Casimir bounds for a Heisenberg magnet on a wheel with five spokes

Site i has spin sᵢ and spin vector Sᵢ (ħ = 1). Enclose the lowest eigenvalue E₀ of
  (a) H = 3S₁·S₂ + 4S₁·S₅ + 2S₁·S₆ + 3S₂·S₃ + 2S₂·S₆ + 3S₃·S₄ + 2S₃·S₆ + 4S₄·S₅ + 2S₄·S₆ + 3S₅·S₆, with all spins 1/2
  (b) H = 4S₁·S₂ + 4S₁·S₅ + 4S₁·S₆ + S₂·S₃ + 3S₂·S₆ + S₃·S₄ + 4S₃·S₆ + S₄·S₅ + 4S₄·S₆ + 3S₅·S₆, with all spins 1/2

Bounds are rounded outwards (lower ones down, upper ones up). Percentages come from the rounded numbers as printed.

(a) Giving each term its own lowest eigenvalue, E₀ ≥ −21. Larger blocks can do better, and the addition of angular momenta solves some of them.

If the spins of two groups of sites add up to p ≥ q, the scalar product of their spin vectors is at least −q(p + 1). Allowing stars (a site with some of its neighbours), write H as the sum of the left sides in
  (3/2)S₁·(S₂ + S₅ + S₆) ≥ −(3/2)·(1/2)·(5/2) = −15/8
  (3/2)S₂·(S₁ + S₃ + S₆) ≥ −15/8
  (3/2)S₃·(S₂ + S₄ + S₆) ≥ −15/8
  (3/2)S₄·(S₃ + S₅ + S₆) ≥ −15/8
  (5/2)S₅·(S₁ + S₄ + S₆) ≥ −(5/2)·(1/2)·(5/2) = −25/8
  (1/2)S₆·(S₁ + S₂ + S₃ + S₄ + S₅) ≥ −(1/2)·(1/2)·(7/2) = −7/8
The shared terms add up: 3/2 + 3/2 = 3 for S₁·S₂, S₂·S₃, S₃·S₄; 3/2 + 5/2 = 4 for S₁·S₅, S₄·S₅; 3/2 + 1/2 = 2 for S₁·S₆, S₂·S₆, S₃·S₆, S₄·S₆; 5/2 + 1/2 = 3 for S₅·S₆. So E₀ ≥ −23/2 = −11.5.

Over all pairs of a group with total spin S, Σ Sᵢ·Sⱼ = [S(S+1) − Σ sᵢ(sᵢ+1)]/2. Allowing fully connected groups, write H as the sum of the left sides in
  (7/4)S₁·(S₂ + S₅) ≥ −(7/4)·(1/2)·2 = −7/4
  (3/4)S₂·(S₁ + S₃) ≥ −(3/4)·(1/2)·2 = −3/4
  (3/4)S₃·(S₂ + S₄) ≥ −3/4
  (7/4)S₄·(S₃ + S₅) ≥ −7/4
  (3/4)S₅·(S₁ + S₄) ≥ −3/4
  (1/2)[S₁·S₂ + S₁·S₆ + S₂·S₆] ≥ (1/2)(3/4 − 3·(3/4))/2 = −3/8
  (3/2)[S₁·S₅ + S₁·S₆ + S₅·S₆] ≥ (3/2)(3/4 − 3·(3/4))/2 = −9/8
  (3/2)[S₂·S₃ + S₂·S₆ + S₃·S₆] ≥ −9/8
  (1/2)[S₃·S₄ + S₃·S₆ + S₄·S₆] ≥ −3/8
  (3/2)[S₄·S₅ + S₄·S₆ + S₅·S₆] ≥ −9/8
Here 7/4 + 3/4 + 1/2 = 3 for S₁·S₂; 7/4 + 3/4 + 3/2 = 4 for S₁·S₅, S₄·S₅; 3/4 + 3/4 + 3/2 = 3 for S₂·S₃; 3/4 + 7/4 + 1/2 = 3 for S₃·S₄; 1/2 + 3/2 = 2 for S₁·S₆, S₂·S₆, S₄·S₆; 3/2 + 3/2 = 3 for S₅·S₆; 3/2 + 1/2 = 2 for S₃·S₆. So E₀ ≥ −79/8 = −9.875. Allowing bipartite blocks (two groups with every bond between them) gains nothing.

For an upper bound, take a − b + c, where a = (1,2)(3,4)(5,6), b = (1,2)(3,6)(4,5), c = (1,5)(2,6)(3,4) are products of singlets (↑↓ − ↓↑)/√2. Between two of them, Sᵢ·Sⱼ is −3/4 or 3/4 times the overlap if their bonds link i to j in an odd or even number of steps, and otherwise 0. So
  ⟨a|H|a⟩ = (3/4)(−3 − 3 − 3) = −27/4
  ⟨a|b⟩ = −1/2, ⟨a|H|b⟩ = (−3/8)(−3 − 3 − 2 − 4 + 2 − 3) = 39/8
  ⟨a|c⟩ = 1/2, ⟨a|H|c⟩ = (3/8)(−3 − 4 + 2 − 2 − 3 − 3) = −39/8
  ⟨b|H|b⟩ = (3/4)(−3 − 2 − 4) = −27/4
  ⟨b|c⟩ = −1/4, ⟨b|H|c⟩ = (−3/16)(−3 − 4 + 2 + 3 − 2 − 3 − 2 − 4 + 2 − 3) = 21/8
  ⟨c|H|c⟩ = (3/4)(−4 − 2 − 3) = −27/4
and ⟨H⟩ = [−27/4 − 2·(39/8) + 2·(−39/8) − 27/4 − 2·(21/8) − 27/4]/[1 − 2·(−1/2) + 2·(1/2) + 1 − 2·(−1/4) + 1] = −90/11 ≤ −8.1818.

Hence −9.875 ≤ E₀ ≤ −8.1818, a gap of 21% of the trial energy's depth below the spectrum's mean (at 0). Numerically (uncertified) E₀ ≈ −8.2150, so the lower bound has 98% of the slack.

(b) Term by term, E₀ ≥ −87/4.

Allowing stars, write H as the sum of the left sides in
  3S₁·(S₂ + S₅) ≥ −3·(1/2)·2 = −3
  S₁·(S₂ + S₅ + S₆) ≥ −(1/2)·(5/2) = −5/4
  S₃·(S₂ + S₆) ≥ −(1/2)·2 = −1
  S₄·(S₃ + S₅ + S₆) ≥ −5/4
  3S₆·(S₁ + S₂ + S₃ + S₄ + S₅) ≥ −3·(1/2)·(7/2) = −21/4
Here 3 + 1 = 4 for S₁·S₂, S₁·S₅; 1 + 3 = 4 for S₁·S₆, S₃·S₆, S₄·S₆. So E₀ ≥ −47/4 = −11.75.

Allowing fully connected groups, write H as the sum of the left sides in
  2S₁·(S₂ + S₅) ≥ −2·(1/2)·2 = −2
  2S₆·(S₃ + S₄) ≥ −2
  2[S₁·S₂ + S₁·S₆ + S₂·S₆] ≥ 2(3/4 − 3·(3/4))/2 = −3/2
  2[S₁·S₅ + S₁·S₆ + S₅·S₆] ≥ −3/2
  S₂·S₃ + S₂·S₆ + S₃·S₆ ≥ (3/4 − 3·(3/4))/2 = −3/4
  S₃·S₄ + S₃·S₆ + S₄·S₆ ≥ −3/4
  S₄·S₅ + S₄·S₆ + S₅·S₆ ≥ −3/4
Here 2 + 2 = 4 for S₁·S₂, S₁·S₅, S₁·S₆; 2 + 1 + 1 = 4 for S₃·S₆, S₄·S₆; 2 + 1 = 3 for S₂·S₆, S₅·S₆. So E₀ ≥ −37/4 = −9.25. Allowing bipartite blocks gains nothing.

For an upper bound, take 3a − 3b − c, where a = (1,2)(3,6)(4,5), b = (1,5)(2,3)(4,6), c = (1,6)(2,4)(3,5). So
  ⟨a|H|a⟩ = (3/4)(−4 − 4 − 1) = −27/4
  ⟨a|b⟩ = −1/4, ⟨a|H|b⟩ = (−3/16)(−4 − 4 − 4 − 1 + 3 + 1 − 4 − 1 − 4 + 3) = 45/16
  ⟨a|c⟩ = −1/4, ⟨a|H|c⟩ = (−3/16)(−4 − 4 − 4 − 1 + 3 + 1 − 4 − 1 − 4 + 3) = 45/16
  ⟨b|H|b⟩ = (3/4)(−4 − 1 − 4) = −27/4
  ⟨b|c⟩ = 1/4, ⟨b|H|c⟩ = (3/16)(−4 − 4 − 4 − 1 + 3 + 1 − 4 − 1 − 4 + 3) = −45/16
  ⟨c|H|c⟩ = (3/4)(−4) = −3
and ⟨H⟩ = [9·(−27/4) − 18·(45/16) − 6·(45/16) + 9·(−27/4) + 6·(−45/16) − 3]/[9 − 18·(−1/4) − 6·(−1/4) + 9 + 6·(1/4) + 1] = −1671/212 ≤ −7.8820.

Hence −9.25 ≤ E₀ ≤ −7.8820, a gap of 17% of the trial energy's depth below the spectrum's mean (at 0). Numerically E₀ ≈ −8.0262, so the lower bound has 89% of the slack.